Casimir bounds for a Heisenberg magnet in a field on a star with six arms

Site i has spin sᵢ and spin vector Sᵢ (ħ = 1). Enclose the lowest eigenvalue E₀ of
  (a) H = S₁·S₂ + S₁·S₃ + S₁·S₄ + S₁·S₅ + S₁·S₆ + S₁·S₇ − 6Σᵢ Sᵢᶻ, with all spins 3/2
  (b) H = S₁·S₂ + S₁·S₃ + S₁·S₄ + S₁·S₅ + S₁·S₆ + S₁·S₇ − 4Σᵢ Sᵢᶻ, with spin 2 on site 1; 1 on sites 2, 3, 4, 5, 6 and 7
  (c) H = S₁·S₂ + S₁·S₃ + S₁·S₄ + S₁·S₅ + S₁·S₆ + S₁·S₇ − 5Σᵢ Sᵢᶻ, with all spins 1

(a) Giving each term its own lowest eigenvalue, E₀ ≥ −171/2. Larger blocks can do better, and the addition of angular momenta solves some of them.

Two groups of sites whose spins add up to p and q have, at total spin S, a scalar product of at least [S(S+1) − p(p+1) − q(q+1)]/2. When a block's field μ equals one of its allowed values of S, S(S+1)/2 − μS is least there. Allowing single bonds to take shares of the field, write H as the sum of the left sides in
  5(−S₂ᶻ) ≥ −15/2
  5(−S₃ᶻ) ≥ −15/2
  5(−S₄ᶻ) ≥ −15/2
  5(−S₅ᶻ) ≥ −15/2
  5(−S₆ᶻ) ≥ −15/2
  5(−S₇ᶻ) ≥ −15/2
  S₁·S₂ − (S₁ + S₂)ᶻ ≥ (2 − 2·(15/4))/2 − 1 = −15/4
  S₁·S₃ − (S₁ + S₃)ᶻ ≥ −15/4
  S₁·S₄ − (S₁ + S₄)ᶻ ≥ −15/4
  S₁·S₅ − (S₁ + S₅)ᶻ ≥ −15/4
  S₁·S₆ − (S₁ + S₆)ᶻ ≥ −15/4
  S₁·S₇ − (S₁ + S₇)ᶻ ≥ −15/4
The shared terms add up: −5 − 1 = −6 for S₂ᶻ, S₃ᶻ, S₄ᶻ, S₅ᶻ, S₆ᶻ, S₇ᶻ; −1 − 1 − 1 − 1 − 1 − 1 = −6 for S₁ᶻ. So E₀ ≥ −135/2 = −67.5.

If the spins of two groups of sites add up to p ≥ q, the scalar product of their spin vectors is at least −q(p + 1). Allowing stars (a site with some of its neighbours), write H as the sum of the left sides in
  (5/17)S₁·(S₂ + S₃ + S₄ + S₅ + S₆ + S₇) ≥ −(5/17)·(3/2)·10 = −75/17
  (12/17)[S₁·(S₂ + S₃ + S₄ + S₅ + S₆ + S₇) − (17/2)(S₁ + S₂ + S₃ + S₄ + S₅ + S₆ + S₇)ᶻ] ≥ (12/17)[(323/4 − 15/4 − 90)/2 − 289/4] = −945/17
Here 5/17 + 12/17 = 1 for S₁·S₂, S₁·S₃, S₁·S₄, S₁·S₅, S₁·S₆, S₁·S₇; −(12/17)·(17/2) = −6 for S₁ᶻ, S₂ᶻ, S₃ᶻ, S₄ᶻ, S₅ᶻ, S₆ᶻ, S₇ᶻ. So E₀ ≥ −60.

For an upper bound, take the state with
  S₁ᶻ = −3/2, S₂ᶻ = S₃ᶻ = S₄ᶻ = S₅ᶻ = S₆ᶻ = S₇ᶻ = 3/2
A bond between separate factors of the state gives ⟨Sᵢᶻ⟩⟨Sⱼᶻ⟩. This gives ⟨H⟩ = (−3/2)·(3/2) + (−3/2)·(3/2) + (−3/2)·(3/2) + (−3/2)·(3/2) + (−3/2)·(3/2) + (−3/2)·(3/2) − 6·(15/2) = −117/2 = −58.5.

Hence −60 ≤ E₀ ≤ −58.5, a gap of 2.6% of the trial energy's depth below the spectrum's mean (at 0).

(b) Term by term, E₀ ≥ −50.

Allowing single bonds to take shares of the field, write H as the sum of the left sides in
  2(−S₂ᶻ) ≥ −2
  2(−S₃ᶻ) ≥ −2
  4(−S₄ᶻ) ≥ −4
  4(−S₅ᶻ) ≥ −4
  4(−S₆ᶻ) ≥ −4
  4(−S₇ᶻ) ≥ −4
  S₁·S₂ − 2(S₁ + S₂)ᶻ ≥ (6 − 6 − 2)/2 − 4 = −5
  S₁·S₃ − 2(S₁ + S₃)ᶻ ≥ −5
  S₁·S₄ ≥ −1·3 = −3
  S₁·S₅ ≥ −3
  S₁·S₆ ≥ −3
  S₁·S₇ ≥ −3
Here −2 − 1·2 = −4 for S₂ᶻ, S₃ᶻ; −1·2 − 1·2 = −4 for S₁ᶻ. So E₀ ≥ −42.

Allowing stars, write H as the sum of the left sides in
  (1/5)S₁·(S₂ + S₃ + S₄ + S₅ + S₆ + S₇) ≥ −(1/5)·2·7 = −14/5
  (4/5)[S₁·(S₂ + S₃ + S₄ + S₅ + S₆ + S₇) − 5(S₁ + S₂ + S₃ + S₄ + S₅ + S₆ + S₇)ᶻ] ≥ (4/5)[(30 − 6 − 42)/2 − 25] = −136/5
Here 1/5 + 4/5 = 1 for S₁·S₂, S₁·S₃, S₁·S₄, S₁·S₅, S₁·S₆, S₁·S₇; −(4/5)·5 = −4 for S₁ᶻ, S₂ᶻ, S₃ᶻ, S₄ᶻ, S₅ᶻ, S₆ᶻ, S₇ᶻ. So E₀ ≥ −30.

For an upper bound, take the state with
  S₁ᶻ = −2, S₂ᶻ = S₃ᶻ = S₄ᶻ = S₅ᶻ = S₆ᶻ = S₇ᶻ = 1
This gives ⟨H⟩ = −2 − 2 − 2 − 2 − 2 − 2 − 4·4 = −28.

Hence −30 ≤ E₀ ≤ −28, a gap of 7.1% of the trial energy's depth below the spectrum's mean (at 0). Numerically (uncertified) E₀ ≈ −30.0000, so the upper bound has all of the slack.

(c) Term by term, E₀ ≥ −47.

Allowing single bonds to take shares of the field, write H as the sum of the left sides in
  4(−S₂ᶻ) ≥ −4
  4(−S₃ᶻ) ≥ −4
  4(−S₄ᶻ) ≥ −4
  5(−S₅ᶻ) ≥ −5
  4(−S₆ᶻ) ≥ −4
  4(−S₇ᶻ) ≥ −4
  S₁·S₂ − (S₁ + S₂)ᶻ ≥ (2 − 2·2)/2 − 1 = −2
  S₁·S₃ − (S₁ + S₃)ᶻ ≥ −2
  S₁·S₄ − (S₁ + S₄)ᶻ ≥ −2
  S₁·S₅ ≥ −1·2 = −2
  S₁·S₆ − (S₁ + S₆)ᶻ ≥ −2
  S₁·S₇ − (S₁ + S₇)ᶻ ≥ −2
Here −4 − 1 = −5 for S₂ᶻ, S₃ᶻ, S₄ᶻ, S₆ᶻ, S₇ᶻ; −1 − 1 − 1 − 1 − 1 = −5 for S₁ᶻ. So E₀ ≥ −37.

Allowing stars, write H as the sum of the left sides in
  (1/6)S₁·(S₂ + S₃ + S₄ + S₅ + S₆ + S₇) ≥ −(1/6)·1·7 = −7/6
  (5/6)[S₁·(S₂ + S₃ + S₄ + S₅ + S₆ + S₇) − 6(S₁ + S₂ + S₃ + S₄ + S₅ + S₆ + S₇)ᶻ] ≥ (5/6)[(42 − 2 − 42)/2 − 36] = −185/6
Here 1/6 + 5/6 = 1 for S₁·S₂, S₁·S₃, S₁·S₄, S₁·S₅, S₁·S₆, S₁·S₇; −(5/6)·6 = −5 for S₁ᶻ, S₂ᶻ, S₃ᶻ, S₄ᶻ, S₅ᶻ, S₆ᶻ, S₇ᶻ. So E₀ ≥ −32.

For an upper bound, take the state with
  S₁ᶻ = −1, S₂ᶻ = S₃ᶻ = S₄ᶻ = S₅ᶻ = S₆ᶻ = S₇ᶻ = 1
This gives ⟨H⟩ = −1 − 1 − 1 − 1 − 1 − 1 − 5·5 = −31.

Hence −32 ≤ E₀ ≤ −31, a gap of 3.2% of the trial energy's depth below the spectrum's mean (at 0). Numerically E₀ ≈ −32.0000, so the upper bound has all of the slack.